Young-diagram inequalities for an SU(3) strip with three sites, one square and one pendant site per cell

For each n ∈ ℤ, the sites aₙ, bₙ and cₙ have three states (colours), P swaps two sites, and

H = Σₙ [P(aₙ, bₙ) + P(aₙ, cₙ) + P(cₙ, aₙ₊₂) + 2 P(cₙ, cₙ₊₁)].

Bound the ground-state energy per cell, e, in exact rationals.

Bounds and percentage ranges are rounded outwards (lower ends down, upper ends up), but values after ≈ are rounded to the nearest. The gap and percentages come from the printed bounds.

Averaged over n, let x = ⟨P(aₙ, bₙ)⟩, y = ⟨P(aₙ, cₙ) + P(cₙ, aₙ₊₂)⟩/2 and z = ⟨P(cₙ, cₙ₊₁)⟩, so that e = x + 2y + 2z. A block here is two groups of sites, with one coupling inside each and one between them. The sum P(A) of all swaps in a group equals Σ(column − row) over the boxes of its Young diagram, which has at most three rows and is written by row lengths. The swaps across are P(A; B) = P(A ∪ B) − P(A) − P(B), and α⊗β → γ gives the diagrams of A, B and A ∪ B. A block's lowest level, averaged over its images under the lattice's symmetries, is a linear inequality on the means, and a linear program combines these.

Single bonds give x ≥ −1, y ≥ −1 and z ≥ −1, so e ≥ −1 − 2 − 2 = −5. Such blocks of three gain nothing in x, y and z alone.

Blocks of four sites:
- P(c₁, c₃; c₂, a₃) is least for [11]⊗[2] → [211], at −2 + 1 − 1 = −2, tied with [2]⊗[11] → [211] and [2]⊗[2] → [22], so y + z ≥ −1 (the last optimum had −2).
Then e = x + 2(y + z) ≥ −1 − 2 = −3. An optimal point is x = −1, y = −1/2, z = −1/2. Such blocks of five or six gain nothing in x, y and z alone.

All two-group blocks of up to six among nine consecutive sites (ordered a₁, b₁, c₁, a₂, …), with 18 unknowns, stay at −3.

From above, take products of antisymmetrized blocks. A swap is −1 inside one, and between blocks its mean is the chance of equal colours. Periods of 1, 2, 3 and 4 cells were searched.
- Single sites, repeated every two cells: give colour 1 to a₁, a₂, colour 2 to b₁, c₁, b₂ and colour 3 to c₂. Then x = 0, y = 0 and z = 0, so e ≤ 0.
- Pairs, repeated every four cells: antisymmetrize a₁b₁ in colours {1, 2}, c₁c₂ in colours {1, 3}, a₂b₂ in colours {1, 2}, a₃b₃ in colours {1, 2}, c₃c₄ in colours {2, 3} and a₄b₄ in colours {1, 2}. Then x = −1, y = 1/4 and z = (−2×1 + 2×1/4)/4 = −3/8, so e ≤ −5/4 = −1.25.
- Up to three sites, repeated every three cells: antisymmetrize a₁b₁ in colours {1, 2}, c₁c₂c₃ in a singlet, a₂b₂ in colours {1, 2} and a₃b₃ in colours {1, 2}. Then x = −1, y = 1/3 and z = (−2×1 + 1/3)/3 = −5/9, so e ≤ −13/9 ≈ −1.4444.

Numerically, weighted clusters of 9 sites certify e ≥ −2.701 (0.3 s for the best cluster tried), and a matrix-product state of bond dimension 32 certifies e ≤ −2.197 (3 s). The gap between the rational bounds −3 and −13/9 is 1.56, about 40% of the best upper bound's depth below the infinite-temperature energy of 5/3. By the numerical bounds, the rational lower bound's own error is 19 to 52% of that gap.

The matrix-product state has x = −0.948, y = −0.217 and z = −0.407 (uncertified).

With coupling J on the z bonds, e = x + 2y + Jz. Other blocks then matter too:
- P(c₁, b₃, c₃; a₃) is least for [21]⊗[1] → [211], at −2 − 0 = −2, so x + 2y ≥ −2.

J | optimal x, y, z | e ≥
0 to 2 | −1, −1/2, −1/2 | −2 − (1/2)J
2 to 4 | −1, 0, −1 | −1 − J